Particular solutions in a convex heptagon

The vertices are A(6, 0), B(7, 3), C(5, 5), D(2, 6), E(0, 3), F(0, 2) and G(1, 1), anticlockwise. Enclose the lowest eigenvalues of the continuum −∇² with hard walls.

Bounds are rounded outwards (lower ones down, upper ones up), and the relative error ε is rounded up.

In polar coordinates about a corner, with θ = 0 on the next side and continuous across the polygon, write [ν] = J_ν(0.839r) sin νθ. If ν is a multiple of 180°/angle, this vanishes on both adjacent sides. The sum u of the terms below solves −∇²u = 0.839²u exactly, and is fitted to be small on the walls. Every fit starts from an accurate finite-element estimate of the level.

corner | angle | terms | r, θ at (3.5, 3) | value there
A | 97.13° | 2.72[1.853] − 1.25[3.707] | 3.905, 58.2° | 1.3866
B | 116.57° | 1.47[1.544] − 7.42[3.088] | 3.500, 45.0° | −0.6815
C | 153.43° | 1.06[1.173] + 1.15[2.346] + 3.28[3.519] | 2.500, 71.6° | 0.4169
D | 105.26° | 1.93[1.710] + 2.49[3.420] | 3.354, 60.3° | 0.7396
E | 146.31° | −0.52[1.230] − 0.98[2.461] − 4.17[3.691] | 3.500, 90.0° | 0.3802
F | 135° | −0.75[4/3] − 6.08[8/3] | 3.640, 60.9° | −1.0296
G | 146.31° | 0.05[1.230] − 0.78[2.461] − 0.35[3.691] | 3.202, 50.0° | −0.2182

side | u at its midpoint, corner by corner | proved bound on its size along the side
AB | 0.5099 − 1.1825 + 1.6856 − 0.7145 − 0.2910 = 0.0075 | 0.012
BC | 0.4389 − 0.2411 + 0.0901 − 0.0156 − 0.2634 = 0.0089 | 0.016
CD | −0.2932 − 1.2703 − 0.8153 + 2.2675 + 0.1151 = 0.0038 | 0.016
DE | −0.0571 − 2.7824 + 1.4944 + 1.0426 + 0.3043 = 0.0018 | 0.017
EF | 0.168 − 1.084 + 0.630 + 0.268 + 0.050 = 0.032 | 0.033
FG | 0.148 − 0.455 − 0.439 + 0.976 − 0.209 = 0.021 | 0.024
GA | 3.0743 − 1.0323 + 0.2144 − 0.0120 − 2.2458 = −0.0014 | 0.015

On the disc of radius 2.35 about (3.5, 3), the angular mean of u is 0.994 J₀(0.839r), whose square integrates to 0.994²π×2.35²(J₀² + J₁²), with J₀ = 0.240 and J₁ = 0.578 at the rim. So ‖u‖ ≥ 2.59. Then ε = (wall maximum)√area/‖u‖ ≤ 0.033√28/2.59 ≤ 0.068, and Moler–Payne puts a level between 0.839²/(1 ± ε), in [0.659, 0.756]. It is λ₁, since finite elements prove λ₂ ≥ 1.49. Longer sums, with the wavenumber refitted, give:

terms | relative error ε | lower | upper | time
24 | 0.0080 | 0.702 | 0.714 | 0.3 s
32 | 0.00076 | 0.7074 | 0.7086 | 0.4 s
40 | 6.6×10⁻⁵ | 0.707918 | 0.708013 | 0.5 s
48 | 4.3×10⁻⁶ | 0.7079625 | 0.7079687 | 0.6 s

With one corner left out and all 40 terms placed at the others, ε is 0.023 without C (ν = 1.173), 0.014 without G (ν = 1.230), 0.0084 without E (ν = 1.230), 0.0074 without B (ν = 1.544), 0.0051 without F (ν = 4/3), 0.0035 without D (ν = 1.710) and 0.0012 without A (ν = 1.853).

Higher levels are enclosed in the same way, and numbered by finite-element bounds on their neighbours.

level | the one before ≤ | the next ≥ | ε, 48 terms | enclosure
2 | 0.708 | 2.00 | 7.1×10⁻⁶ | 1.503782 to 1.503804
3 | 1.51 | 2.71 | 1.6×10⁻⁵ | 2.023076 to 2.023142
4 | 2.03 | 2.97 | 0.00016 | 2.75483 to 2.75572